Frustrating spins 1 on a triangle of triangles

All 9 sites have spin s = 1. H = Σ J Sᵢ·Sⱼ over 12 bonds:
J = 1 on 1–3, 2–3, 4–5, 5–6, 7–8, 7–9
J = −1 on 1–9, 3–4, 6–7
J = x on 1–2, 4–6, 8–9
As x rises from 0, bound the first point x* at which the ground state's total spin changes.

Bounds are rounded outwards (lower ones down, upper ones up), and the intercepts and slopes of the states' lines are rounded up. Percentages come from the printed bounds.

Write H = A + xB. For x ≤ 0, Lieb–Mattis applies to the sublattices {1,2,5,8,9} and {3,4,6,7}, of spins 5×1 = 5 and 4×1 = 4, so S = 1. Let E be the lowest energy with S = 1, and F that of the other 9 sectors. Certified diagonalization (0.3 s) gives, at x = 0:
S | multiplets | energy ≥ | slope ⟨B⟩ ≤
0 | 232 | −10.667 | 2.241
1 | 603 | −11.312 | 2.943
2 | 750 | −10.867 | 2.953
3 | 672 | −10.139 | 2.939
4 | 468 | −8.850 | 2.969
The 5 sectors left out have energy ≥ −7.196.

Split B into solvable pieces:
  S₁·S₂ ≥ −1×(1 + 1) = −2; likewise S₈·S₉
  S₄·S₆ ≥ −1×(1 + 1) = −2
So B ≥ −2×2 − 2 = −6. By Weyl, F ≥ −10.867 − 6x while E's state at x = 0 gives E ≤ −11.311 + 2.943x, so x* ≥ 0.444/8.943 ≥ 0.0496.

E and F are concave, so they lie above their chords and below their states' lines ⟨A⟩ + x⟨B⟩. The spin holds while one of E's lines is under F's chords, and has changed once one of F's lines is under E's chords. A coarse scan first finds the spin changed at x = 1, so start there.
x = 1: E ≥ −9.872 with line −7.156 − 2.715x, and F ≥ −10.388 (S = 0) with line −7.679 − 2.708x.
  −11.311 + 2.943x minus F's chord is −0.444 at 0 and 2.02 at 1, so x* ≥ 1×0.444/2.464 ≥ 0.18.
  −7.679 − 2.708x minus E's chord is 3.633 at 0 and −0.515 at 1, so x* ≤ 1×3.633/4.148 ≤ 0.88.
x = 0.5: E ≥ −9.88 with line −11.199 + 2.642x, and F ≥ −9.725 (S = 0) with line −10.183 + 0.918x.
  [0, 0.5] is safe: at worst, at 0.5, −9.878 < −9.725.
  −11.199 + 2.642x minus F's chord is −0.153 at 0.5 and 1.831 at 1, so x* ≥ 0.5 + 0.5×0.153/1.984 ≥ 0.53.
  −7.679 − 2.708x minus E's chord is 0.847 at 0.5 and −0.515 at 1, so x* ≤ 0.5 + 0.5×0.847/1.362 ≤ 0.82.
x = 0.7: E ≥ −9.495 with line −9.827 + 0.476x, and F ≥ −9.683 (S = 0) with line −8.629 − 1.504x.
  −11.199 + 2.642x minus F's chord is −0.153 at 0.5 and 0.3334 at 0.7, so x* ≥ 0.5 + 0.2×0.153/0.4864 ≥ 0.562.
  −8.629 − 1.504x minus E's chord is 0.499 at 0.5 and −0.1868 at 0.7, so x* ≤ 0.5 + 0.2×0.499/0.6858 ≤ 0.646.
x = 0.6: E ≥ −9.637 with line −10.896 + 2.1x, and F ≥ −9.635 (S = 0) with line −10.169 + 0.892x.
  [0.5, 0.6] is safe: at worst, at 0.6, −9.636 < −9.635.
  −10.896 + 2.1x minus F's chord is −0.001 at 0.6 and 0.257 at 0.7, so x* ≥ 0.6 + 0.1×0.001/0.258 ≥ 0.6003.
  −10.169 + 0.892x minus E's chord is 0.0032 at 0.6 and −0.0496 at 0.7, so x* ≤ 0.6 + 0.1×0.0032/0.0528 ≤ 0.6061.
x = 0.61: E ≥ −9.6157 with line −10.8331 + 1.9959x, and F ≥ −9.6255 (S = 0) with line −10.167 + 0.8879x.
  −10.896 + 2.1x minus F's chord is −0.001 at 0.6 and 0.0105 at 0.61, so x* ≥ 0.6 + 0.01×0.001/0.0115 ≥ 0.6008.
  −10.167 + 0.8879x minus E's chord is 0.00274 at 0.6 and −0.009681 at 0.61, so x* ≤ 0.6 + 0.01×0.00274/0.012421 ≤ 0.6023.

So 0.6008 ≤ x* ≤ 0.6023. The width is 0.25% of the lower end, and Weyl's bound reached 8.3% of that end. To first order in x, S = 0 would cross at (−10.667 + 11.312)/(2.943 − 2.241) ≈ 0.919. Classical spins start to cant near 0.500. Further diagonalization finds a ground state with S = 0 at x = 0.604, 1, 1.5, 2 and 3; S = 1 at x = 5 and 10.